The order of the low levels of two electrons on charges 5/4 and 1 at R = 4 bohr

Two electrons move in the continuum around fixed point charges: X(1) and X(2) are a distance R apart, where R = 4. In atomic units Ĥ = h₁ + h₂ + 1/r₁₂, with h = −∇²/2 − (5/4)/r_X(1) − 1/r_X(2). Energies omit the Coulomb energy among the centres, (5/4)/4 = 0.3125. The point group is C∞v, of whose rotations about the z axis only multiples of 45° are used to sort the states. Levels are numbered 1¹Σ⁺, 2¹Σ⁺, … in each sector. How much of their order can be proved?

Bounds are rounded outwards (lower ones down, upper ones up). Gaps come from the printed numbers.

The states of h below −0.125 are counted by the eigenvalues above 1 of its Birman–Schwinger kernel. Expanding that in 1300 Sturmians, with a bound on the rest, shows that eigenvalue number 30 is at most 0.979, so there are only 29: 9×σ + 6×π + 3×δ + φ. Gaussian orbitals |i⟩ approximate those, and 4×σ + 2×π more allow for correlation. Bounds on their residuals prove h ≥ Σ eᵢ|i⟩⟨i| − 0.125(1 − P), where P projects on all 37. These are the main ones used below, with their radius about the centre of charge, their mean inverse distance from each kind of centre (which shows where they sit) and their e:

orbital | √⟨r²⟩ | ⟨1/r_X(1)⟩ | ⟨1/r_X(2)⟩ | e
1σ | 2.16 | 1.21 | 0.28 | −1.0388
2σ | 2.64 | 0.32 | 0.99 | −0.8053
1π | 3.66 | 0.33 | 0.28 | −0.4282
3σ | 3.55 | 0.38 | 0.39 | −0.3764
5σ | 6.0 | 0.20 | 0.28 | −0.2983

Without repulsion a configuration has its bare energy, the sum of its e. A state with an electron outside P is only known to lie above −1.0388 − 0.125 = −1.1638, a ceiling on every bound from these orbitals. Bazley's projection restores part of the repulsion: by Cauchy–Schwarz, 1/r₁₂ is at least the operator that is (Q r₁₂ Q)⁻¹ on a set Q of configurations and 0 elsewhere, so that replacement lowers every level. Here Q holds all 1369 products, and the true Ĥ in the same space gives upper bounds (12 s). Each gap is relative to the level's distance below the one-electron ion at −1.038.

level | leading configuration (uncertified) | its bare energy | lower | upper | gap
1¹Σ⁺ | 1σ 2σ 70% | −1.0388 − 0.8053 = −1.8441 | −1.615 | −1.609 | 1.1%
1³Σ⁺ | 1σ 2σ 98% | −1.0388 − 0.8053 = −1.8441 | −1.592 | −1.588 | 0.73%
2¹Σ⁺ | (1σ)² 58% | −1.0388 − 1.0388 = −2.0776 | −1.424 | −1.391 | 9.3%
1³Π | 1σ 1π 75% | −1.0388 − 0.4282 = −1.4670 | −1.218 | −1.214 | 2.3%
1¹Π | 1σ 1π 64% | −1.0388 − 0.4282 = −1.4670 | −1.210 | −1.205 | 3.0%
2³Σ⁺ | 1σ 5σ 48% | −1.0388 − 0.2983 = −1.3371 | −1.200 | −1.197 | 1.9%
3¹Σ⁺ | 1σ 5σ 58% | −1.0388 − 0.2983 = −1.3371 | −1.198 | −1.195 | 1.9%
3³Σ⁺ | 1σ 3σ 38% | −1.0388 − 0.3764 = −1.4152 | −1.174 | −1.169 | 3.8%

The same calculation puts every other level at −1.164 or above, so exactly 3·1 + 1·2 + 3·3 + 1·6 = 20 states lie lower, counting each level's spin and spatial degeneracy. The proved order is 1¹Σ⁺ < 1³Σ⁺ < 2¹Σ⁺ < 1³Π < 1¹Π < {2³Σ⁺, 3¹Σ⁺} < 3³Σ⁺, with overlapping enclosures in braces. Repulsion puts 1³Σ⁺ below 2¹Σ⁺, although 1σ 2σ starts 0.2335 above (1σ)².

Separate Temple–Lehmann bounds with correlated Gaussians narrow 1¹Σ⁺ to [−1.60967138, −1.60966448], 1³Σ⁺ to [−1.58884980, −1.58884769], 2¹Σ⁺ to [−1.396266, −1.396226] and 1³Π to [−1.215321, −1.215158].

Where one configuration makes up at least half of both a triplet and a singlet of the same symmetry, the best of these enclosures test Hund's rule. The means are those of the pure configuration in each spin:

configuration | levels | ⟨r₁₂⟩ | ⟨1/r₁₂⟩ | singlet − triplet | lower level
1σ 2σ | 1³Σ⁺, 1¹Σ⁺ | 4.14, 3.79 | 0.264, 0.343 | [−0.02082369, −0.02081468] | singlet
1σ 1π | 1³Π, 1¹Π | 3.95, 3.70 | 0.300, 0.349 | [0.005158, 0.010321] | triplet